A donor with 55 nuclei, in a field

An electron spin 1/2 has H = 300 Sᶻ + Σ A S·I (model values, MHz) with 1 × ⁷⁵As (I = 3/2, A = 30), 6 × ²⁹Si (I = 1/2, A = 20), 24 × ²⁹Si (I = 1/2, A = 2) and 24 × ²⁹Si (I = 1/2, A = 1). Bound the lowest energy E at M = Sᶻ + Σ Iᶻ = −17, 0 and 20.

Bounds are rounded outwards (lower ones down, upper ones up), and the pieces' minima and the coefficients in Hψ/ψ are rounded down. Gains and percentages come from the printed bounds.

A star of bonds has no sign problem, so by Perron–Frobenius each group's total spin K is maximal in the lowest state, K = (3/2, 3, 12, 12). Give each a piece A S·K + βSᶻ − μm, with m = Sᶻ + Kᶻ. These sum to H − μM if Σβ = 300 + 3μ, and then E ≥ μM + the sum of their minima. Their lower Breit–Rabi levels are −A/4 − μm − ½√(A²(K+½)² + 2Aβm + β²), or AK/2 ± β/2 − μm in the stretched states m = ±(K+½). With μ = 0, β = (156, 126, 12, 6) gives E ≥ −104.061 − 96.346 − 18.673 − 9.337 = −228.417 at every M.

Barta's bound is E ≥ min Hψ/ψ for any ψ > 0, with the off-diagonal elements made negative. View a group as 2K qubits with n up, and take ψ = Π zⁿ. To the diagonal energy, flip-flops add −Σ|A|z(2K − n)/2 with the electron up, and −Σ|A|n/(2z) with it down.

M = −17. The basis state Sᶻ = −1/2, Kᶻ = (3/2, 3, −9, −12) gives E ≤ −(300 + 30×3/2 + 20×3 − 2×9 − 1×12)/2 = −187.5. With μ = −1.4 the minima are:
  A = 30, β = 123, at m = 1: −7.5 + 1.4 − ½√(60² + 7380 + 123²) ≥ −86.892
  A = 20, β = 94, at m = 5/2: −5 + 3.5 − ½√(70² + 9400 + 94²) ≥ −77.553
  A = 2, β = 61, at m = −21/2: −0.5 − 14.7 − ½√(25² − 2562 + 61²) ≥ −36.319
  A = 1, β = 17.8, at m = −25/2 (stretched): 6 − 8.9 − 17.5 ≥ −20.400
So E ≥ −86.892 − 77.553 − 36.319 − 20.400 + 23.8 = −197.364. With z = (2.75, 2.75, 0.944, 0.321), Hψ/ψ is at least:
  electron up, Σn = 11: −235.758 + 56.25n₁ + 37.5n₂ + 1.944n₃ + 0.66n₄, least at (0, 0, 0, 11): −228.498
  electron down, Σn = 12: −79.5 − 20.455n₁ − 13.637n₂ − 2.06n₃ − 2.058n₄, least at (3, 6, 3, 0): −228.867
So E ≥ −228.867 by Barta. Diagonalizing 448 states certifies [−191.2720, −191.2719], with ⟨Kᶻ⟩ ≈ (1.49, 2.99, −9.01, −11.98).

M = 0. The basis state Sᶻ = −1/2, Kᶻ = (3/2, 3, 8, −12) gives E ≤ −(300 + 30×3/2 + 20×3 + 2×8 − 1×12)/2 = −204.5. With μ = −0.77 the minima are:
  A = 30, β = 123, at m = 1: −7.5 + 0.77 − ½√(60² + 7380 + 123²) ≥ −87.522
  A = 20, β = 94, at m = 5/2: −5 + 1.925 − ½√(70² + 9400 + 94²) ≥ −79.128
  A = 2, β = 52, at m = 11/2: −0.5 + 4.235 − ½√(25² + 1144 + 52²) ≥ −29.706
  A = 1, β = 28.69, at m = −23/2: −0.25 − 8.855 − ½√(12.5² − 659.87 + 28.69²) ≥ −18.043
So E ≥ −87.522 − 79.128 − 29.706 − 18.043 = −214.399. With z = (2.76, 2.76, 2.76, 1), Hψ/ψ is at least:
  electron up, Σn = 28: −288.54 + 56.4n₁ + 37.6n₂ + 3.76n₃ + n₄, least at (0, 0, 4, 24): −249.5
  electron down, Σn = 29: −79.5 − 20.435n₁ − 13.624n₂ − 1.363n₃ − n₄, least at (3, 6, 20, 0): −249.809
So E ≥ −249.809 by Barta. Diagonalizing 1292 states certifies [−208.0309, −208.0308], with ⟨Kᶻ⟩ ≈ (1.49, 2.99, 7.97, −11.96).

M = 20. The basis state Sᶻ = −1/2, Kᶻ = (3/2, 3, 12, 4) gives E ≤ −(300 + 30×3/2 + 20×3 + 2×12 + 1×4)/2 = −216.5. With μ = −0.43 the minima are:
  A = 30, β = 138, at m = 1: −7.5 + 0.43 − ½√(60² + 8280 + 138²) ≥ −94.997
  A = 20, β = 108, at m = 5/2: −5 + 1.075 − ½√(70² + 10800 + 108²) ≥ −86.636
  A = 2, β = 17.71, at m = 21/2: −0.5 + 4.515 − ½√(25² + 743.82 + 17.71²) ≥ −16.494
  A = 1, β = 35, at m = 7/2: −0.25 + 1.505 − ½√(12.5² + 245 + 35²) ≥ −18.909
So E ≥ −94.997 − 86.636 − 16.494 − 18.909 − 8.6 = −225.636. With z = (3.4, 3.5, 44, 89), Hψ/ψ is at least:
  electron up, Σn = 48: −2407.5 + 66n₁ + 45n₂ + 45n₃ + 45n₄, least at (0, 6, 24, 18): −247.5
  electron down, Σn = 49: −79.5 − 19.412n₁ − 12.858n₂ − 1.023n₃ − 0.506n₄, least at (3, 6, 24, 16): −247.532
So E ≥ −247.532 by Barta. Diagonalizing 280 states certifies [−219.6922, −219.6921], with ⟨Kᶻ⟩ ≈ (1.49, 2.99, 11.96, 4.04).

Each bound's distance from the upper end of E's enclosure, relative to that end's gain below the basis state. The last two bounds optimize a log ψ that is quadratic in the n's:
M | gain | pieces | Barta | quadratic, lower | quadratic, upper
−17 | 3.7719 | 162% | 997% | −192.78 (40%) | −191.2630 (0.24%)
0 | 3.5308 | 180% | 1183% | −209.49 (41%) | −208.0271 (0.10%)
20 | 3.1921 | 186% | 872% | −220.75 (33%) | −219.6911 (0.031%)